Ground-state bootstrap of coupled anharmonic modes

On the whole of ℝ², with ħ = 1, H = ½(p_x² + p_y²) + V and
  V = 0.5x² − y² + y⁴ + 2x²y² + xy.
Bound the ground energy E₀ on both sides.

Bounds, including derived ones, are rounded outwards (lower ones down, upper ones up). Widths and growth factors come from the printed numbers, and keep two significant digits.

The ground state is invariant under (x, y) → (−x, −y). The partial derivatives of V are
  V_x = 4xy² + x + y
  V_y = 4x²y + 4y³ + x − 2y
Stationarity, ⟨[H, O]⟩ = 0, gives
  O = xp_x: ⟨p_x²⟩ = 4⟨x²y²⟩ + ⟨x²⟩ + ⟨xy⟩
  O = yp_y: ⟨p_y²⟩ = 4⟨x²y²⟩ + 4⟨y⁴⟩ + ⟨xy⟩ − 2⟨y²⟩
  O = xp_y − yp_x: 4⟨x³y⟩ + ⟨x²⟩ − 3⟨xy⟩ − ⟨y²⟩ = 0
So E₀ = ⟨ε⟩, with ε = 6x²y² + 3y⁴ + x² + 2xy − 2y².

Every state has ⟨O†O⟩ ≥ 0, and the ground state also has ⟨O†[H, O]⟩ ≥ 0, as O cannot lower its energy. For O = ∂_x + W, with a polynomial W, these are ⟨P⟩ ≥ 0 and ⟨N⟩ ≥ 0, where
  P = xV_x + W² − W_x, N = ½V_xx − 2WV_x + 0.5|∇W|², and likewise in the other variables.

From below:
  O = ∂_x + 0.9x + 0.2y: P₁ = 4x²y² + 1.81x² + 1.36xy + 0.04y² − 0.9
  O = ∂_y + 0.2x + 0.8y: P₂ = 4x²y² + 4y⁴ + 0.04x² + 1.32xy − 1.36y² − 0.8
  ε − 0.5P₁ − 0.5P₂ = 2x²y² + y⁴ + 0.075x² + 0.66xy − 1.34y² + 0.85
This equals 0.32 + 0.075x² + vᵀGv, where the positive pivots of G's Gaussian elimination show that it is a sum of squares:
  v = (y², xy, 1), G = [1, 0, −0.67; 0, 2, 0.33; −0.67, 0.33, 0.53], pivots ≈ 1.0, 2.0, 0.027
Hence E₀ ≥ 0.32.

From above:
  O = ∂_x + 0.525x + 0.477y + 0.027x²y + 2.03xy² + 0.028y³: P₃ = 0.000729x⁴y² + 0.10962x³y³ + 4.122412x²y⁴ + 0.11368xy⁵ + 0.000784y⁶ + 0.02835x³y + 6.157258x²y² + 1.96602xy³ + 0.026712y⁴ + 1.275625x² + 1.44685xy − 1.802471y² − 0.525
  O = ∂_x + 1.24x + 0.279y + 0.112x³ − 0.027x²y + 0.549xy² − 0.029y³: N₄ = −0.896x⁴y² + 0.216x³y³ − 4.392x²y⁴ + 0.232xy⁵ − 0.1671875x⁴ − 0.21779x³y − 10.172927x²y² − 3.397172xy³ + 0.212485y⁴ − 2.070893x² − 2.798618xy + 2.098487y² + 1.3077205
  O = ∂_y + 0.373x − 0.448y + 1.53x²y + 0.022xy² + 1.09y³: P₅ = 2.3409x⁴y² + 0.06732x³y³ + 3.335884x²y⁴ + 0.04796xy⁵ + 1.1881y⁶ + 1.14138x³y + 2.645532x²y² + 0.793428xy³ + 3.02336y⁴ − 1.390871x² + 0.621792xy − 5.069296y² + 0.448
  O = ∂_y − 0.002x + 2.54y + 0.175x²y + 0.105xy² + 0.222y³: N₆ = −1.4x⁴y² − 0.84x³y³ − 3.176x²y⁴ − 0.84xy⁵ − 1.776y⁶ + 0.0153125x⁴ − 0.29725x³y − 19.63015x²y² + 0.16861xy³ − 19.2047095y⁴ + 2.4485x² − 4.5553xy + 17.85143y² + 2.225802
  −ε − 0.608P₃ − 0.687N₄ − 0.374P₅ − 0.255N₆ = 0.096612168x⁴y² − 0.02601864x³y³ + 0.073136888x²y⁴ − 0.03223848xy⁵ + 0.008053928y⁶ + 0.110953125x⁴ − 0.21869244x³y + 1.261447267x²y² + 0.798779382xy³ + 0.6042461915y⁴ − 0.457058255x² − 0.027982942xy − 1.001956147y² − 1.3143354935
This equals −1.87 + Σ vᵀGv:
  v = (y², xy, x², 1), G = [0.6302461915, 0.359389691, 0.18, −0.5194780735; 0.359389691, 0.961447267, −0.10934622, −0.013991471; 0.18, −0.10934622, 0.110953125, −0.2285291275; −0.5194780735, −0.013991471, −0.2285291275, 0.5556645065], pivots ≈ 0.63, 0.76, 1.4×10⁻⁴, 0.014
  v = (y³, xy², x²y, y), G = [0.008053928, −0.01611924, 0.0012, −0.013; −0.01611924, 0.070736888, −0.01300932, 0.04; 0.0012, −0.01300932, 0.096612168, −0.03; −0.013, 0.04, −0.03, 0.037], pivots ≈ 0.0081, 0.038, 0.094, 0.0047
Hence E₀ ≤ 1.87.

Give weight 1 to x and y and weight 2 to each momentum. Both conditions, for all O up to a total weight, and stationarity, for products of two such O, form a semidefinite program in the moments. Its least and greatest ⟨H⟩ bound E₀, and its duals are checked exactly. The width between the bounds is relative to the zero-point energy, E₀ − min V ≈ 1.40.

constraints | free moments | lower | upper | width | seconds
⟨V⟩ with position moments only | 8 | −0.3341 | none | — | 0.03
weight 2, without ⟨O†[H, O]⟩ ≥ 0 | 7 | 0.38 | none | — | 0.04
weight 2 (8 operators) | 7 | 0.38 | 1.95 | 1.1 | 0.07
weight 3 (16 operators) | 15 | 1.0546 | 1.163 | 0.077 | 0.09
weight 4 (30 operators) | 24 | 1.064436 | 1.0673 | 0.0020 | 0.2
weight 5 (50 operators) | 39 | 1.06450929 | 1.0645185 | 6.6×10⁻⁶ | 0.8
weight 6 (80 operators) | 55 | 1.06450956 | 1.06450963 | 5.0×10⁻⁸ | 3

Trial states give E₀ ≤ 1.110 (Hartree product) and E₀ ≤ 1.06450957 (44 oscillator states a variable). The bootstrap's upper bound passes the first at weight 4.

With constraints left out at weight 4, each bound's distance from the opposite end of the best interval, [1.06450956, 1.06450957], grows by the factor in brackets:

restriction | lower | upper
no product of two momenta | 1.06392 (×8.0) | 1.0678 (×1.2)
⟨O†O⟩ only without momenta | 0.81 (×3500) | 1.25 (×66)
⟨O†[H, O]⟩ ≥ 0 only to weight 3, stationarity kept | 1.0546 (×130) | 1.163 (×35)
⟨O†O⟩ only to weight 3 | 1.0577 (×93) | 1.110 (×16)
no O of weight 4 acts on x | 1.0617 (×38) | 1.122 (×21)

The same constraints bound other means. The further columns are uncertified.

mean of | certified at weight 4 | a loose optimum at weight 2, without ⟨O†[H, O]⟩ ≥ 0 | Hartree product state
x² | [0.3625, 0.3644] | 0.55 | 0.33
y² | [0.3249, 0.3280] | 0.67 | 0.31
xy | [−0.0563, −0.0539] | −0.15 | 0 within 10⁻⁴
x⁴ | [0.4013, 0.4054] | not fixed | 0.33
p_x² | [0.7211, 0.7225] | 0.49 | 0.75

O = x − 0.75y + 0.1x²y − 0.15xy² has zero mean, ⟨O[H, O]⟩ ≤ 0.697 and ⟨O²⟩ ≥ 0.5647, so E₁ − E₀ ≤ 1.235 (diagonalization gives 1.214). The variance of x is at least 0.362, so the dipole sum rule makes its polarizability at least 4 × 0.362² ≥ 0.524. The harmonic approximation min V + ½Σω, with min V ≈ −0.334 and ω ≈ 1.74, 2.15, gives 1.611, which is provably too high.